Seven strictly correlated electrons in an exponential cloud

In continuous three-dimensional space, seven electrons have a density ρ ∝ exp(−2r). Pairs at distance d repel with w = 1/d. V is the least mean repulsion of any plan, a joint distribution of the 7 positions with density ρ.

Bounds on V are rounded outwards (lower ones down, upper ones up), and percentages come from the printed numbers unless stated otherwise.

A first bound uses only ∫r²ρ = 7·3 = 21. As Σ_{i<j} d² = 7Σ|r_i|² − |Σr_i|², the mean d² of the 21 pairs is at most (1/3)·21 = 7, and since w is falling and convex in d², V is at least 21 times w at that d²: V ≥ 7.9.

Upper bounds. The mean number N(r) within r is 1, 2, … at r = 0.650, 0.930, 1.20, 1.49, 1.85, 2.40. Cut ρ into 1400 thin shells of equal weight, deal them into 200 equally likely configurations, optimize each one's angles and rotate it at random. Placing electrons at N(r) = t, 1 + t, 2 + t, … for 0 < t < 1 gives V ≤ 10.1591, the zigzag t, 2 − t, 2 + t, 4 − t, 4 + t, … gives 10.0907, and annealing the deal gives 10.0811 (3 s).

Lower bounds. Suppose w ≥ g = u(r) + u(r′) + Σ_{l≤L} K_l(r, r′) P_l(cos θ) at all radii and mutual angles θ, where each kernel K_l is positive semidefinite. Summed over all pairs and self-pairs, its term is a sum of squared multipole moments, which average at least those of ρ (zero for l > 0). So V ≥ 6∫ρu + ½∬ρρK₀ − ½Σ∫ρK_l(r, r). A semidefinite program finds g in 18 radial splines, and interval arithmetic checks it everywhere, lowering it slightly where needed. Gaps to the best plan are relative to its repulsion:
L | unknowns | V ≥ | gap | time | g at r = r′ = 1.3
0 | 171 | 8.0916 | 20% | 5 s | 0.385
1 | 342 | 9.9157 | 1.6% | 8 s | 0.537 + 0.204 cos θ
2 | 513 | 10.0652 | 0.16% | 8 s | 0.578 + 0.263 cos θ + 0.069 P₂
3 | 684 | no gain | 0.16% | 11 s | 0.578 + 0.263 cos θ + 0.069 P₂
4 | 855 | no gain | 0.16% | 14 s | 0.578 + 0.263 cos θ + 0.069 P₂
Terms of g under 0.0005 in size are left out.

So 10.0652 ≤ V ≤ 10.0811. What follows is uncertified. In the best plan, multipole fluctuations account for 4% of the unrounded gap (l = 0), 27% (l = 1) and 22% (l = 2). The rest is any other l, w − g on the plan's pairs, and discretization.

The bound's derivative approximates the Kantorovich potential v = δV/δρ; a trap −v would balance the repulsion. The last three columns are averages over the best plan, for an electron at r and for the count within r:
r | N(r) | ρ | v − v(3.5) | r² × outward force | distance to nearest neighbour | count's variance
0.33 | 0.21 | 1.2 | 3.00 | 0.11 | 1.2 | 0.16
0.51 | 0.59 | 0.80 | 2.80 | 0.33 | 1.2 | 0.24
0.72 | 1.23 | 0.53 | 2.53 | 0.75 | 1.2 | 0.18
0.9 | 1.89 | 0.37 | 2.27 | 1.19 | 1.3 | 0.35
1.1 | 2.64 | 0.25 | 1.98 | 1.71 | 1.3 | 0.98
1.2 | 3.01 | 0.20 | 1.84 | 1.97 | 1.4 | 0.84
1.4 | 3.71 | 0.14 | 1.58 | 2.44 | 1.4 | 0.32
1.6 | 4.34 | 0.091 | 1.35 | 2.88 | 1.6 | 0.41
1.9 | 5.12 | 0.050 | 1.03 | 3.45 | 1.8 | 0.90
2.2 | 5.70 | 0.027 | 0.766 | 3.91 | 2.1 | 0.71
2.8 | 6.42 | 0.0082 | 0.349 | 4.56 | 2.5 | 0.24
3.5 | 6.79 | 0.0020 | 0 | 5.02 | 3.1 | 0.16

How closely the rounded series for g follow w at r = r′ = 1.3:
θ | w | L = 1 | L = 2 | L = 4
15° | 2.947 | 0.734 | 0.894 | 0.894
30° | 1.486 | 0.714 | 0.849 | 0.849
45° | 1.005 | 0.681 | 0.781 | 0.781
60° | 0.769 | 0.639 | 0.701 | 0.701
75° | 0.632 | 0.590 | 0.619 | 0.619
90° | 0.544 | 0.537 | 0.544 | 0.544
105° | 0.485 | 0.484 | 0.482 | 0.482
120° | 0.444 | 0.435 | 0.438 | 0.438
150° | 0.398 | 0.360 | 0.393 | 0.393
180° | 0.385 | 0.333 | 0.384 | 0.384

Each program's dual is a relaxed pair distribution. In any plan 7 + 2⟨Σ_{i<j} P_l(cos θ)⟩ is a mean square, but these distributions need to keep it nonnegative only for l ≤ L:
l | L = 1 | L = 2 | L = 4 | plan
1 | 0.4 | 0.3 | 0.3 | 0.7
2 | −9 | 1.6 | 1.5 | 0.6
3 | 16 | 2.9 | 2.9 | 1.3
4 | 15 | 20 | 20 | 20
5 | −0.1 | 0.5 | 0.1 | 1.6
6 | 5 | 11 | 11 | 9

Some of the plan's configurations, as radii and angles from the outermost, with their repulsion before rounding:
2.0 at 0°, 1.9 at 94°, 1.9 at 94°, 1.2 at 86°, 1.2 at 86°, 1.1 at 179°, 0.25 at 54°: repulsion 10.4
2.5 at 0°, 2.0 at 100°, 2.0 at 100°, 1.1 at 82°, 1.1 at 81°, 0.93 at 176°, 0.39 at 49°: repulsion 10.2
3.3 at 0°, 1.9 at 106°, 1.6 at 94°, 1.5 at 92°, 1.1 at 77°, 0.72 at 176°, 0.48 at 33°: repulsion 10.1
2.6 at 0°, 2.6 at 116°, 1.6 at 94°, 1.5 at 92°, 0.82 at 69°, 0.79 at 175°, 0.55 at 57°: repulsion 10.0
2.5 at 0°, 2.5 at 112°, 2.3 at 109°, 0.94 at 76°, 0.88 at 172°, 0.88 at 73°, 0.62 at 70°: repulsion 9.97